Moment bounds for a linear bridge between formally e_g² and e_g³ ions

The cluster has five orbitals and seven electrons, with model parameters in eV:
- ions A and B: orbitals z² and x²−y² at ε = −6, with x²−y² raised by 0.3; U = 4, J = 0.6
- ligand L: orbital z at ε = 0; no interaction
Each atom has Σ εᵢnᵢ + U Σ nᵢ↑nᵢ↓, plus Kanamori's (U − 5J/2)nᵢnⱼ − 2J Sᵢ·Sⱼ + J(c†ᵢ↑c†ᵢ↓cⱼ↓cⱼ↑ + h.c.) for each pair of its orbitals. The hopping −t Σσ (c†ᵢσ cⱼσ + h.c.) has t = 1.2 for A(z²)–L(z) and B(z²)–L(z).

E(S) is this finite model's lowest energy with total spin S, measured from −18.2 eV, the rounded minimum without hopping. Do high-degree operators on single atoms or bilinears between atoms give the better lower bound?

Bounds are rounded outwards (lower ones down, upper ones up). Gaps and percentages come from the printed numbers.

Writing n(s) for n electrons with spin s, the interacting atoms have these lowest energies at and near their fillings:
- A and B: 1(1/2) at −6; 2(0) at −8.371; 2(1) at −9.5; 3(1/2) at −8.7; 4(0) at −5.4

Without hopping, a lowest state has 2(1) on A, 2(0) on L and 3(1/2) on B, at −9.5 − 8.7. With it, numerical eigenvectors give E(1/2) ≤ −1.4779 and E(3/2) ≤ −1.3435. For certified lower bounds we minimize ⟨H⟩ over symmetric moments that make ⟨X†Y⟩ positive semidefinite for X and Y in one list for the whole cluster, in a state annihilated by Σnᵢ − 7, by the total Sᶻ − S and S⁺, and by operators that lead to an impossible sector. The list always has 1, c, c† and the bilinears within each atom.

One route adds the bilinears between atoms, which gives the D, Q and G conditions. The other makes each interacting atom's density matrix positive, and adds the spin-½ parts of its cubic operators c†cc and quintic ones c†c†ccc, with adjoints, in which just one orbital, a hopping one, appears an odd number of times. For example, with A's orbitals numbered in order, the commutator of c₁↑ with that atom's energy is −6c₁↑ + 4n₁↓c₁↑ + 2.2n₂↑c₁↑ + 2.8n₂↓c₁↑ − 0.6S⁻₂c₁↓ + 0.6c†₁↓c₂↓c₂↑. Spin dressing adds Sᶻc↑ + S⁻c↓, with an ion's spin and another atom's hopping electron.

constraints | moments for each S | seconds | E(1/2) ≥ | E(3/2) ≥ | gap/|E(1/2)|
atomic density matrices | 52, 52 | 0.1 | −2.388 | −1.3436 | 62%
those + cubic | 88, 88 | 0.2 | −1.798 | −1.3436 | 22%
those + cubic + quintic | 156, 156 | 0.3 | −1.666 | −1.3436 | 13%
DQG | 91, 91 | 0.2 | −1.5381 | −1.3436 | 4.1%
DQG + atomic density matrices | 96, 96 | 0.4 | −1.5381 | −1.3436 | 4.1%
both routes | 184, 184 | 0.6 | −1.5361 | −1.3436 | 3.9%
both + spin dressing | 229, 229 | 0.9 | −1.5157 | −1.3436 | 2.6%

For the doublet, which hopping takes down to −1.48 eV, the atomic route leaves 3.1 times the gap that DQG does. The trial states put the quartet 134.4 meV above the doublet, and the table proves at least 134.3 meV. These are some uncertified optimal moments for S = 1/2, each rounded on its own, where a hop is Σσ (c†c + h.c.).

mean of | first row | with cubic | DQG | last row | trial state, symmetrized
electrons in A(z²) | 1.385 | 1.368 | 1.338 | 1.356 | 1.319
electrons in A(x²−y²) | 1.500 | 1.421 | 1.425 | 1.444 | 1.496
electrons in L(z) | 1.229 | 1.421 | 1.473 | 1.399 | 1.370
spin squared on A | 0.893 | 0.971 | 0.968 | 0.918 | 0.886
hop A(z²)–L(z) | 1.377 | 1.082 | 1.036 | 1.118 | 1.160
spin product of A and B | −0.256 | −0.453 | −0.466 | −0.399 | −0.366

Scaling every hopping changes the comparison as follows, leaving out S = 3/2 (within 1 meV throughout).

S | factor | E(S) ≤ | with cubic | gap | DQG | gap
1/2 | 0.25 | −0.1476 | −0.1831 | 24% | −0.491 | 233%
1/2 | 0.5 | −0.4662 | −0.612 | 31% | −0.698 | 50%
1/2 | 2 | −4.5022 | −4.754 | 5.6% | −4.5136 | 0.25%
1/2 | 4 | −11.0394 | −11.296 | 2.3% | −11.0428 | 0.031%